A ground-state bootstrap for a spin-½ chain with XXZ, YY and X terms

Each site n ∈ ℤ has a spin ½, with Pauli matrices Xₙ, Yₙ, Zₙ, and

H = Σₙ [−XₙXₙ₊₁Zₙ₊₂ − YₙYₙ₊₁ − 0.5 Xₙ].

Without a trial state, bound ⟨XₙXₙ₊₂⟩ and the energy per site, e, in every translation-invariant ground state.

Bounds are rounded outwards (lower ones down, upper ones up). Widths and percentages come from the printed bounds.

A ground state is stationary and no local operator A can lower its energy, so ⟨[H, A]⟩ = 0 and ⟨A†[H, A]⟩ ≥ 0. Here

[H, Xₙ] = 2i(Yₙ₋₁Zₙ + ZₙYₙ₊₁ − Xₙ₋₂Xₙ₋₁Yₙ),
[H, Yₙ] = 2i(−0.5Zₙ + Xₙ₋₂Xₙ₋₁Xₙ − Xₙ₋₁ZₙZₙ₊₁ − ZₙXₙ₊₁Zₙ₊₂),
[H, Zₙ] = 2i(0.5Yₙ − Yₙ₋₁Xₙ − XₙYₙ₊₁ + Xₙ₋₁YₙZₙ₊₁ + YₙXₙ₊₁Zₙ₊₂).

A semidefinite program over locally translation-invariant density matrices on four spins gives only ⟨XₙXₙ₊₂⟩ ≥ −1. Each line adds one equation, or the real part of one inequality, rescaled and with its strings translated to the origin. It was picked for its gain and brevity, from up to 12 violated ones tried at that step. Its value at the previous optimum and the program's new bound follow.
- A = X₁ − 2Y₁Y₂ − 2iZ₁Y₂: ⟨10X₁ − 4X₁X₂ + 11Y₁Y₂ − Z₁Z₂ − 4Y₁Y₃ + 13X₁X₂Z₃ + 2Y₁X₂Y₃ − 8X₁X₂X₃Z₄ − 2Z₁Z₂X₃Z₄⟩ ≥ 8 (was 0.00), and now ⟨XₙXₙ₊₂⟩ ≥ −0.953.
- A = X₁Y₂: ⟨2Z₁ − X₁Z₂ − 2Z₁Z₂ + 2X₁X₃ + 2Y₁Z₂Y₃ − 2X₁X₂Y₃Y₄ − 2X₁Z₂X₃Z₄⟩ = 0 (was −3.58), and now ⟨XₙXₙ₊₂⟩ ≥ −0.764.
- A = X₁ − iZ₁Y₂: ⟨X₁ + 4Y₁Y₂ − 2Y₁Y₃ + 2X₁X₂Z₃⟩ ≥ 2 (was 0.92), and now ⟨XₙXₙ₊₂⟩ ≥ −0.644.
- A = Y₁X₂: ⟨2Z₁ − Z₁X₂ − 2Z₁Z₃ + 2Y₁Z₂Y₃ + 2X₁X₂X₃X₄⟩ = 0 (was 1.37), and now ⟨XₙXₙ₊₂⟩ ≥ −0.585.

Starting afresh from ⟨XₙXₙ₊₂⟩ ≤ 1:
- A = 2X₁ − Y₁Y₂ − 2iZ₁Y₂: ⟨7X₁ − 2X₁X₂ + 17Y₁Y₂ − Z₁Z₂ − 8Y₁Y₃ + 10X₁X₂Z₃ + 2Y₁X₂Y₃ − 4X₁X₂X₃Z₄ − 2Z₁Z₂X₃Z₄⟩ ≥ 10 (was 0.00), and now ⟨XₙXₙ₊₂⟩ ≤ 0.955.
- A = Y₁ − iX₁X₂ + iZ₁Z₂: ⟨X₁ + 2Z₁ − 8Y₁Y₂ − 8Y₁Y₃ − 14X₁X₂Z₃ + 4X₁Y₂Y₃ − 4X₁Z₂X₃ + 4X₁X₂X₄⟩ ≤ 0 (was 6.82), and now ⟨XₙXₙ₊₂⟩ ≤ 0.891.
- A = Y₁X₂: ⟨2Z₁ − Z₁X₂ − 2Z₁Z₃ + 2Y₁Z₂Y₃ + 2X₁X₂X₃X₄⟩ = 0 (was 1.08), and now ⟨XₙXₙ₊₂⟩ ≤ 0.835.
- A = X₁Z₂ − iY₁X₂ + 2Z₁X₂: ⟨8X₁ − 8X₁Z₂ + 23Y₁Y₂ − Z₁Z₂ + 16Y₁Y₃ + 18X₁X₂Z₃ − 8X₁Y₂Y₃ − 2Y₁X₂Y₃ − 8Z₁Z₂Z₃ − 2Z₁Z₂X₃Z₄⟩ ≥ 4 (was −1.87), and now ⟨XₙXₙ₊₂⟩ ≤ 0.823.

Starting afresh from e ≤ 1.382:
- A = 2Z₁ + iX₁Y₂: ⟨5X₁ + 20Y₁Y₂ − 8Y₁Y₃ + 24X₁X₂Z₃ − 8X₁Z₂X₃ + 8Z₁Z₂Z₃⟩ ≥ 8 (was −41.07), and now e ≤ 0.124.
- A = X₁ − 2iZ₁Y₂: ⟨4X₁ + 10Y₁Y₂ − 4Y₁Y₃ + 5X₁X₂Z₃⟩ ≥ 4 (was −2.87), and now e ≤ 0.001.
- A = X₁X₂ − Z₁Z₂: ⟨X₁ + 4Y₁Y₂ + 4Y₁Y₃ + 4X₁X₂Z₃ + 2X₁Z₂X₃⟩ ≥ 0 (was −4.00), and now e ≤ −0.217.

The state may be averaged over complex conjugation and over the Pauli strings that commute with H, which settles many equations. With the remaining ones that fit the window (for single strings A within it), and the inequalities of all A on k adjacent spins, the bounds are as follows. Widths are those of e, relative to the estimate |e| ≈ 1.34741 from the trial state below.

spins | k | equations | ⟨XₙXₙ₊₂⟩ | e | width / |e| | time
3 | 1 | 1 | −0.986 to 0.992 | −2.042 to 0.147 | 162% | 0.07 s
4 | 2 | 6 | −0.495 to 0.682 | −1.440 to −0.423 | 75% | 0.2 s
5 | 3 | 28 | −0.179 to 0.328 | −1.4147 to −0.835 | 43% | 2 s
6 | 3 | 121 | −0.132 to 0.289 | −1.4147 to −0.859 | 41% | 27 s

A matrix-product state of bond dimension 32 has ⟨XₙXₙ₊₂⟩ = 0.1963 and proves e ≤ −1.34741. On five spins:

conditions | ⟨XₙXₙ₊₂⟩
equations only | −0.587 to 0.785
equations, k = 1 | −0.579 to 0.770
equations, k = 2 | −0.388 to 0.521
equations, k = 3 | −0.179 to 0.328
e ≤ −1.34741 only | −0.135 to 0.407
equations, k = 3, e ≤ −1.34741 | 0.029 to 0.237

On five spins positivity alone gives e ≥ −1.4186, and commutators raise that to −1.4147, closing about 5% of its gap to −1.34741. Without a trial state, the best bounds are −0.132 ≤ ⟨XₙXₙ₊₂⟩ ≤ 0.289 and −1.4147 ≤ e ≤ −0.859. They come from the first table's row for six spins. The programs' certificates are not printed.